The one-dimensional soft-Coulomb model of Li–H

Four electrons on a continuous line repel by w(r) = 1/√(r² + 0.25), in atomic units. Fixed nuclei of charges 3 and 1 at x = −3 and 3 attract each with v(x) = −3/√((x + 3)² + 0.25) − 1/√((x − 3)² + 0.25). E is the lowest singlet, and E′ the lowest triplet. Nuclear repulsion is not included.

Bounds, including those on v, orbital energies and Onsager's cost, are rounded outwards (lower ones down, upper ones up). Gaps and the percentage recovered come from the printed numbers.

Cutting the line at ±17 with Neumann conditions can only lower E, and v ≥ −0.265 outside. With one, two, three or four electrons out there, their repulsion dropped and the rest bounded as below, the energy is at least −8.835 − 0.265 = −9.100, −7.469 − 2 × 0.265 = −7.999, −4.447 − 3 × 0.265 = −5.242 or −4 × 0.265 = −1.060. So a lower bound for |x| < 17 holds on the whole line, up to −9.100.

At the nuclei, v(−3) = −6 − 1/√36.25 = −6.166 and v(3) = −3/√36.25 − 2 = −2.498. Inside the cuts, orbitals 1 to 6 have energies of at least −4.447, −2.207, −1.689, −1.372, −0.998, −0.768. Dropping w gives E ≥ −2 × 4.447 − 2 × 2.207 = −13.308.

Onsager: w is positive definite, so the four electrons with countercharges 1.8 and 0.6 at −3 and 3 have energy ≥ 0, self-terms included. In place of their repulsion, v becomes −1.2/√((x + 3)² + 0.25) − 0.4/√((x − 3)² + 0.25), at a cost of ½(4 + 1.8² + 0.6²)w(0) + 1.08w(6) ≤ 7.780. The new levels inside the cuts give E ≥ −2 × 1.533 − 2 × 0.607 − 7.780 = −12.060, recovering 30% of w's effect (about 4.12).

A preliminary trial state gives E ≤ −9.13. Bazley's inequality w ≥ P[P(w + c)⁻¹P]⁻¹P − c holds for any projection P and shift c > 0. If P keeps the orbital products with energy under the cutoff −9.13 + 6c, all others stay at or above −9.13, and a finite matrix gives the bound. Projected singly, the pairs in the orbitals (1,1,2,2), even or odd under exchange, would trade means for harmonic means:
pair | number | ⟨w⟩ | 1/⟨1/(w + 0.2)⟩ − 0.2
(1,1) even | 1 | 1.464 | 1.334
(1,2) odd | 3 | 1.029 − 0.178 ≈ 0.851 | 0.757
(1,2) even | 1 | 1.029 + 0.178 ≈ 1.207 | 1.017
(2,2) even | 1 | 0.982 | 0.745
First order is about −13.308 + 1.464 + 3 × 0.851 + 1.207 + 0.982 ≈ −7.102. The cutoff −7.93 keeps 359 singlets and gives −9.274. The best trial state's main configurations in the first eight orbitals have these uncertified weights.
orbitals | energy | in that matrix's lowest state | in the best trial state
(1,1,2,3) | −2 × 4.447 − 2.207 − 1.689 = −12.790 | 0.6892 | 0.6755
(1,1,3,5) | −2 × 4.447 − 1.689 − 0.998 = −11.581 | 0.1242 | 0.1331
(1,1,3,3) | −2 × 4.447 − 2 × 1.689 = −12.272 | 0.0883 | 0.0835
(1,1,3,6) | −2 × 4.447 − 1.689 − 0.768 = −11.351 | 0.0641 | 0.0672
(1,2,3,4) | −4.447 − 2.207 − 1.689 − 1.372 = −9.715 | 0.0110 | 0.0142
(1,1,5,5) | −2 × 4.447 − 2 × 0.998 = −10.890 | 0.0040 | 0.0041
(1,1,2,4) | −2 × 4.447 − 2.207 − 1.372 = −12.473 | 0.0040 | 0.0039
all others | – | 0.0152 | 0.0185

Rayleigh–Ritz with walls at ±17 gives upper bounds, and gaps are relative to w's effect, 4.12.
c | cutoff | Neumann states | lower | upper | gap | time
0.2 | −7.93 | 359 | −9.274 | −9.182 | 2.2% | 0.34 s
0.5 | −6.13 | 1264 | −9.235 | −9.191 | 1.1% | 1.5 s
So −9.235 ≤ E ≤ −9.191. The trial state has ⟨Σw⟩ ≈ 3.20 and largest natural occupations 1.991, 1.379, 0.613, 0.008, with 2.87 and 1.13 electrons nearest to x = −3 and 3.

The same method encloses the other state.
state | bound without w (inside the cuts) | main orbitals and weight | lower | upper | minus E
lowest triplet | −12.790 | (1,1,2,3), 74% | −9.228 | −9.183 | [−0.037, 0.052]

Moving the two nuclei gives:
distance | nuclear repulsion | that plus E | E′ − E (≥ 0 by Lieb–Mattis)
5 | 3w(5) = 0.5970 | [−8.772, −8.701] | [0, 0.099]
5.5 | 3w(5.5) = 0.5432 | [−8.764, −8.692] | [0, 0.088]
6 | 3w(6) = 0.4983 | [−8.737, −8.692] | [0, 0.052]
6.5 | 3w(6.5) = 0.4602 | [−8.760, −8.684] | [0, 0.080]
7.5 | 3w(7.5) = 0.3991 | [−8.759, −8.682] | [0, 0.079]